C₅²⁹⁺ as a regular pentagon: a lower bound from the local energy, built term by term

An electron moves around these fixed nuclei, with positions (x, y, z) in bohr:
  1: charge 6 at (0.272, 0, 0)
  2: charge 6 at (0.084, 0.259, 0)
  3: charge 6 at (−0.22, 0.16, 0)
  4: charge 6 at (−0.22, −0.16, 0)
  5: charge 6 at (0.084, −0.259, 0)
E is the ground-state energy. In atomic units, without the constant repulsion between the nuclei, H = −∇²/2 + V, where V is the sum over the nuclei of −(charge)/(distance from the nucleus). Write Δ for ∇².
A variational calculation with many Gaussians gives E ≈ −90.67 (computed). The task is to prove a lower bound without a basis set.

Terms that are alike share a coefficient, and are written as sums:
  Σ is over all the nuclei
  Σ_K is over the pairs (1, 2), (1, 5), (2, 3), (3, 4) and (4, 5), 0.32 apart
Inside a sum, a is the electron's distance from the first nucleus and b from the second. So |∇a| = 1 and Δa = 2/a, and c = ∇a·∇b is the cosine of the angle between the directions to the two nuclei. Also r² = x² + y² + z².

The local energy of φ = exp(−S) is
  W = Hφ/φ = V + ΔS/2 − |∇S|²/2.
For any state ψ, integration by parts gives ⟨ψ|H − W|ψ⟩ = ∫|∇ψ − ψ∇φ/φ|²/2 ≥ 0, so E ≥ inf W (Barta's inequality). Here S must be finite inside the region. It may have cusps, but no kink across a surface, which would add a delta function to W. W is concave in the coefficients of S, so optimizing them is a convex problem with one constraint for each configuration, and only a few constraints are active. Adding a multiple of f to S changes W at the rate Δf/2 − ∇S·∇f. It can raise the best bound by at most its coefficient times the sum of these rates, weighted by the active constraints' Lagrange multipliers. Limits are for ε → 0⁺. Where W diverges, the constraint is that its leading coefficient is not negative, and the rates are those of that coefficient. The rates use the printed coefficients. Multipliers and optimized values are only computed. The multipliers add up to 1, apart from those where W diverges, and negligible ones are left out. “Proved” means that W ≥ the bound was verified for all configurations by interval arithmetic on boxes, with 1/r as a coordinate far away, and with each pole bounded through its coefficient. Proved bounds are rounded down, and the gaps and their percentages come from the bounds and E as printed.

Start with S = α Σ(a), a product of orbitals on all the nuclei. W's poles at the nuclei must not be negative, so α ≥ 6. But far away all the ∇a are parallel, so |∇S|² tends to at least 900, and the best bound is only −450. S needs each cusp only near its own nucleus.

Each new term comes from a scan of simple ones, with additive constants sized from the variational calculation. Every candidate in turn is added, with all the coefficients roughly optimized, and one is picked by how close its bound comes to the computed E, with a penalty for a long formula. The other candidates shown are sampled afterwards, favouring those that gain, but leaving out any that beat it or nearly tie. Pairs of the candidates shown are tried too, though some may be skipped. A pair is kept only if it looks clearly better than those tried that include the term picked and have no tiny coefficient. The search also tries dropping a term that it added earlier, or changing any additive constant in it. These tries are reported only when they are adopted.

Round 1. About 60 candidates are tried for a term βf, including these:
  f = Σ_K(ln(0.1 + (a − b)²)), Δf = Σ_K(4(a − b)/(a(0.1 + (a − b)²)) − 4(a − b)/(b(0.1 + (a − b)²)) + 4(1 − c)/(0.1 + (a − b)²) + 8(a − b)²(c − 1)/(0.1 + (a − b)²)²).
  f = Σ_K(ab/(0.2 + a + b)), Δf = Σ_K(2a/(b(0.2 + a + b)) + 2b/(a(0.2 + a + b)) + 2c/(0.2 + a + b) − 2a(2 + c)/(0.2 + a + b)² − 2b(2 + c)/(0.2 + a + b)² + 4ab(1 + c)/(0.2 + a + b)³).
  f = Σ_K(ln(a² + b²)), Δf = Σ_K(12/(a² + b²) − 4a²/(a² + b²)² − 4b²/(a² + b²)² − 8abc/(a² + b²)²).
  f = ln(Σ(exp(−5a))), for which, with m for the sum, ∇m = Σ((−5 exp(−5a))∇a), Δm = Σ((25 − 10/a) exp(−5a)) and Δf = Δm/m − |∇m|²/m².
  f = z²/√(0.1 + r²), Δf = −7z²/((0.1 + r²)√(0.1 + r²)) + 3r²z²/((0.1 + r²)²√(0.1 + r²)) + 2/√(0.1 + r²).
  f = ln(0.1 + r²), Δf = 6/(0.1 + r²) − 4r²/(0.1 + r²)².
  f = ln(Σ(exp(−12a))), for which, with m for the sum, ∇m = Σ((−12 exp(−12a))∇a), Δm = Σ((144 − 24/a) exp(−12a)) and Δf = Δm/m − |∇m|²/m².
With all the coefficients optimized again:
  f | best β | bound
  Σ_K(ln(0.1 + (a − b)²)) | −0.55 | −103.8
  Σ_K(ab/(0.2 + a + b)) | 8.4 | −98.2
  Σ_K(ln(a² + b²)) | no gain (meaning under about 1% of what is left to gain)
  ln(Σ(exp(−5a))) | −1.9 | −93.3
  z²/√(0.1 + r²) | no gain
  ln(0.1 + r²) | no gain
  ln(Σ(exp(−12a))) | −0.41 | −100.8
Keep ln(Σ(exp(−5a))), so that S = α Σ(a) + β ln(Σ(exp(−5a))).
With β = −1.86 and α = 0.33, E ≥ −93.4 is proved, which leaves a gap of 2.7 to the computed E.
At the optimum, the active constraints are:
  (1) (0, 0, 0.1), 0.29 from nuclei 1, 2, 3, 4 and 5: multiplier 0.65
  (2) (−0.28, 0.2, 0), 0.072 from nucleus 3: multiplier 0.35

Round 2. About 50 candidates are tried for a term γf, including these:
  f = ln(Σ(1/(0.02 + a²))), for which, with m for the sum, ∇m = Σ((−2a/(0.02 + a²)²)∇a), Δm = Σ(8a²/(0.02 + a²)³ − 6/(0.02 + a²)²) and Δf = Δm/m − |∇m|²/m².
  f = Σ(√(0.1 + a²)), Δf = Σ(3/√(0.1 + a²) − a²/((0.1 + a²)√(0.1 + a²))).
  f = 1/Σ(1/(0.1 + a)), for which, with m for the sum, ∇m = Σ((−1/(0.1 + a)²)∇a), Δm = Σ(2/(0.1 + a)³ − 2/(a(0.1 + a)²)) and Δf = 2|∇m|²/m³ − Δm/m².
  f = √(0.05 + r²), Δf = 3/√(0.05 + r²) − r²/((0.05 + r²)√(0.05 + r²)).
One more from the sample is left out, because its weighted sum of rates is unreliable.
With all the coefficients optimized again:
  f | rates at (1), (2) | weighted sum | best γ | bound
  ln(Σ(1/(0.02 + a²))) | 7.6, −21 | −2.4 | −0.061 | −93.15
  Σ(√(0.1 + a²)) | 10.4, −16.8 | 0.88 | 1.0 | −92.48
  1/Σ(1/(0.1 + a)) | −0.023, −0.063 | −0.037 | no gain
  √(0.05 + r²) | 4.2, −5.5 | 0.81 | 2.9 | −92.08
Keep √(0.05 + r²), so that S = α Σ(a) + β ln(Σ(exp(−5a))) + γ√(0.05 + r²).
With γ = 3, β = −2.1 and α = −0.55, E ≥ −92.12 is proved, which leaves a gap of 1.5.
At the optimum, the active constraints are:
  (1) (−0.137, 0.131, 0.125), 0.15 from nucleus 3: multiplier 0.78
  (2) (−0.263, 0.192, 0), 0.054 from nucleus 3: multiplier 0.14
  (3) (−0.076, 0.165, 0.115), 0.18 from nucleus 3: multiplier 0.08

Round 3. About 50 candidates are tried for a term δf, including these:
  f = Σ_K(ln(0.01 + (a − b)²)), Δf = Σ_K(4(a − b)/(a(0.01 + (a − b)²)) − 4(a − b)/(b(0.01 + (a − b)²)) + 4(1 − c)/(0.01 + (a − b)²) + 8(a − b)²(c − 1)/(0.01 + (a − b)²)²).
  f = ln(Σ(a)), for which, with m for the sum, ∇m = Σ((1)∇a), Δm = Σ(2/a) and Δf = Δm/m − |∇m|²/m².
  f = Σ(a²/(0.5 + a)), Δf = Σ(6/(0.5 + a) − 6a/(0.5 + a)² + 2a²/(0.5 + a)³).
  f = Σ_K(ln(0.05 + (a − b)²)), Δf = Σ_K(4(a − b)/(a(0.05 + (a − b)²)) − 4(a − b)/(b(0.05 + (a − b)²)) + 4(1 − c)/(0.05 + (a − b)²) + 8(a − b)²(c − 1)/(0.05 + (a − b)²)²).
  f = ln(Σ(1/(0.2 + a²))), for which, with m for the sum, ∇m = Σ((−2a/(0.2 + a²)²)∇a), Δm = Σ(8a²/(0.2 + a²)³ − 6/(0.2 + a²)²) and Δf = Δm/m − |∇m|²/m².
  f = Σ_K(ln(a² + b²)).
  f = Σ(ln(0.01 + a²)), Δf = Σ(6/(0.01 + a²) − 4a²/(0.01 + a²)²).
With all the coefficients optimized again:
  f | rates at (1), (2), (3) | weighted sum | best δ | bound
  Σ_K(ln(0.01 + (a − b)²)) | −65, −200, 110 | −70 | no gain
  ln(Σ(a)) | −0.45, −9.7, 0.62 | −1.7 | −0.54 | −91.51
  Σ(a²/(0.5 + a)) | 2.9, −12, 3.7 | 0.88 | 0.90 | −91.42
  Σ_K(ln(0.05 + (a − b)²)) | 7.2, −140, 36 | −11 | no gain
  ln(Σ(1/(0.2 + a²))) | −0.98, 5.0, −1.7 | −0.20 | −0.25 | −92.04
  Σ_K(ln(a² + b²)) | −4.7, −120, 15 | −19 | −0.017 | −91.96
  Σ(ln(0.01 + a²)) | −14, 9.3, −5.7 | −10 | −0.043 | −91.79
Keep Σ(a²/(0.5 + a)), so that S = α Σ(a) + β ln(Σ(exp(−5a))) + γ√(0.05 + r²) + δ Σ(a²/(0.5 + a)).
With δ = 0.9, γ = 2.2, β = −2.185 and α = −1.02, E ≥ −91.46 is proved, which leaves a gap of 0.79.
At the optimum, the active constraints are:
  (1) (0, 0, 0.21), 0.34 from nuclei 1, 2, 3, 4 and 5: multiplier 0.78
  (2) (−0.06, 0.17, 0), 0.16 from nucleus 3: multiplier 0.17
  (3) (−0.232, 0.169, 0), 0.015 from nucleus 3: multiplier 0.05

Round 4. About 35 candidates are tried for a term ηf, including these:
  f = z²/√(0.1 + r²).
  f = Σ_K(1/(a + b)), Δf = Σ_K(−2/(a(a + b)²) − 2/(b(a + b)²) + 4(1 + c)/(a + b)³).
  f = z²/√(0.05 + r²), Δf = −7z²/((0.05 + r²)√(0.05 + r²)) + 3r²z²/((0.05 + r²)²√(0.05 + r²)) + 2/√(0.05 + r²).
  f = Σ_K((a − b)⁴), Δf = Σ_K(8(a − b)³/a − 8(a − b)³/b + 24(1 − c)(a − b)²).
With all the coefficients optimized again:
  f | rates at (1), (2), (3) | weighted sum | best η | bound
  z²/√(0.1 + r²) | −6.2, 2.7, 2.3 | −4.3 | −0.062 | −91.19
  Σ_K(1/(a + b)) | 75.2, −123, −711 | 2.2 | no gain
  z²/√(0.05 + r²) | −8.2, 3.5, 2.7 | −5.7 | −0.049 | −91.18
  Σ_K((a − b)⁴) | 0.00000093, 0.20, −14 | −0.67 | −0.63 | −91.09
Keep Σ_K((a − b)⁴), so that S = α Σ(a) + β ln(Σ(exp(−5a))) + γ√(0.05 + r²) + δ Σ(a²/(0.5 + a)) + η Σ_K((a − b)⁴).
With η = −0.63, δ = 1.18, γ = 1.9, β = −2.16 and α = −1.1, E ≥ −91.11 is proved, which leaves a gap of 0.44.

So far, S = −1.1 Σ(a) − 2.16 ln(Σ(exp(−5a))) + 1.9√(0.05 + r²) + 1.18 Σ(a²/(0.5 + a)) − 0.63 Σ_K((a − b)⁴)
gives E ≥ −91.11. The gap is 0.49% of the binding energy, −E.

The search went further. Those steps are left out, as each gained little or was not proved, but they did lead to a better bound. The best one proved is E ≥ −91.08, which leaves a gap of 0.41, and comes from
  S = −1.106 Σ(a) − 2.17 ln(Σ(exp(−5a))) + 2.2√(0.05 + r²) + 1.1 Σ(a²/(0.5 + a)) − 0.6 Σ_K((a − b)⁴) − 0.009 ln(0.01 + r²).